The best order of 7 unequal ions in a quartic well

7 classical particles move on the x axis: 3 of kind A (charge q = 1, trap energy 0.25x⁴), 2 of kind B (charge q = 6, trap energy 1.5x⁴) and 2 of kind C (charge q = 9, trap energy 2.25x⁴). A pair at distance r adds qq′/r. Find the order in the ground state, and enclose its energy E₀.

Bounds, including the cost of other orders, are rounded outwards (lower ones down, upper ones up), and the closest rival's energy down and its slack up. Percentages come from the printed bounds.

In a fixed order each pair energy is convex in x′ − x, so it lies above its tangent at trial positions, a constant force qq′/r². The particles then decouple. With G the net force on one from the others, minimizing qx⁴/4 − Gx gives E ≥ E_trial − Σ [qx⁴/4 − Gx + ¾(G⁴/q)^(1/3)] for that whole order. Take ACBABCA at −2.56, −1.76, −0.64, 0, 0.64, 1.76, 2.56. For each later particle, a row gives the distance, the pair energy and the force on that particle.
A₁ | 0.8, 11.25, 14.063 | 1.92, 3.125, 1.628 | 2.56, 0.3906, 0.153 | 3.2, 1.875, 0.586 | 4.32, 2.0833, 0.482 | 5.12, 0.1953, 0.038
C₂ | 1.12, 48.2143, 43.048 | 1.76, 5.1136, 2.905 | 2.4, 22.5, 9.375 | 3.52, 23.0114, 6.537 | 4.32, 2.0833, 0.482
B₃ | 0.64, 9.375, 14.648 | 1.28, 28.125, 21.973 | 2.4, 22.5, 9.375 | 3.2, 1.875, 0.586
A₄ | 0.64, 9.375, 14.648 | 1.76, 5.1136, 2.905 | 2.56, 0.3906, 0.153
B₅ | 1.12, 48.2143, 43.048 | 1.92, 3.125, 1.628
C₆ | 0.8, 11.25, 14.063
particle | G | qx³ | slack
A₁ | −16.95 | −16.777 | 0.00076
C₂ | −48.284 | −49.066 | 0.0037
B₃ | −1.906 | −1.573 | 0.0072
A₄ | 0 | 0 | 0
B₅ | 1.906 | 1.573 | 0.0072
C₆ | 48.284 | 49.066 | 0.0037
A₇ | 16.95 | 16.777 | 0.00076
The rows' pair energies sum to 18.9192 + 100.9226 + 61.875 + 14.8792 + 51.3393 + 11.25, and the trap adds 65.1562. The minimum for ACBABCA is therefore in [324.318, 324.342].

trial for ACBABCA | lower | upper | gap/E₀
equal spacing 0.9 from −2.7, matched to the equilibrium | 131 | 337 | 64%
equilibrium rounded to 0.1 | 314 | 326 | 3.7%
equilibrium rounded to 0.01 | 324.318 | 324.342 | 0.0074%
equilibrium rounded to 0.001 | 324.33782 | 324.33879 | 0.00030%

The closest rival, ACABBCA, taken at −2.56, −1.76, −1.03, −0.4, 0.63, 1.76, 2.56, has the unbalanced forces −0.108, 0.571, −0.12, −0.21, 0.753, −1.089, 0.179, so it can't go below its energy less its slack, 324.540 − 0.056 = 324.484. Certifying all 108 orders (up to reflection) at their equilibria, in interval arithmetic, took 0.2 s. The table has the lowest 14 and the highest two.
rank | order | spacings | E, at least
1 | ACBABCA | 0.80, 1.12, 0.64, 0.64, 1.12, 0.80 | 324.33873
2 | ACABBCA | 0.80, 0.73, 0.63, 1.03, 1.12, 0.80 | 324.536
3 | AACBBCA | 0.35, 0.72, 1.14, 1.05, 1.13, 0.81 | 324.744
4 | ABCABCA | 0.67, 1.10, 0.79, 0.67, 1.13, 0.81 | 325.49
5 | ACABABC | 0.80, 0.72, 0.62, 0.63, 0.63, 1.10 | 325.62
6 | ACBABAC | 0.80, 1.11, 0.63, 0.63, 0.61, 0.72 | 325.69
7 | AACBABC | 0.35, 0.72, 1.13, 0.64, 0.64, 1.11 | 325.73
8 | AACABBC | 0.35, 0.72, 0.73, 0.64, 1.03, 1.11 | 325.82
9 | ACABBAC | 0.80, 0.72, 0.62, 1.02, 0.62, 0.72 | 325.85
10 | ACABACB | 0.80, 0.73, 0.63, 0.66, 0.77, 1.09 | 325.90
11 | ABCBACA | 0.67, 1.10, 1.20, 0.64, 0.74, 0.81 | 325.92
12 | AACBBAC | 0.35, 0.72, 1.13, 1.03, 0.62, 0.72 | 326.01
13 | ACBAABC | 0.80, 1.10, 0.60, 0.31, 0.60, 1.09 | 326.01
14 | AACBACB | 0.35, 0.72, 1.14, 0.67, 0.78, 1.10 | 326.10
107 | BAAABCC | 0.54, 0.27, 0.27, 0.55, 1.18, 1.27 | 331.76
108 | BAAACCB | 0.55, 0.27, 0.28, 0.68, 1.37, 1.10 | 331.93
The first equilibrium's energy is at most 324.33874. So 324.33873 ≤ E₀ ≤ 324.33874, and the ground state is ACBABCA. Any inequivalent order costs at least 0.19 more, about 0.059% of E₀.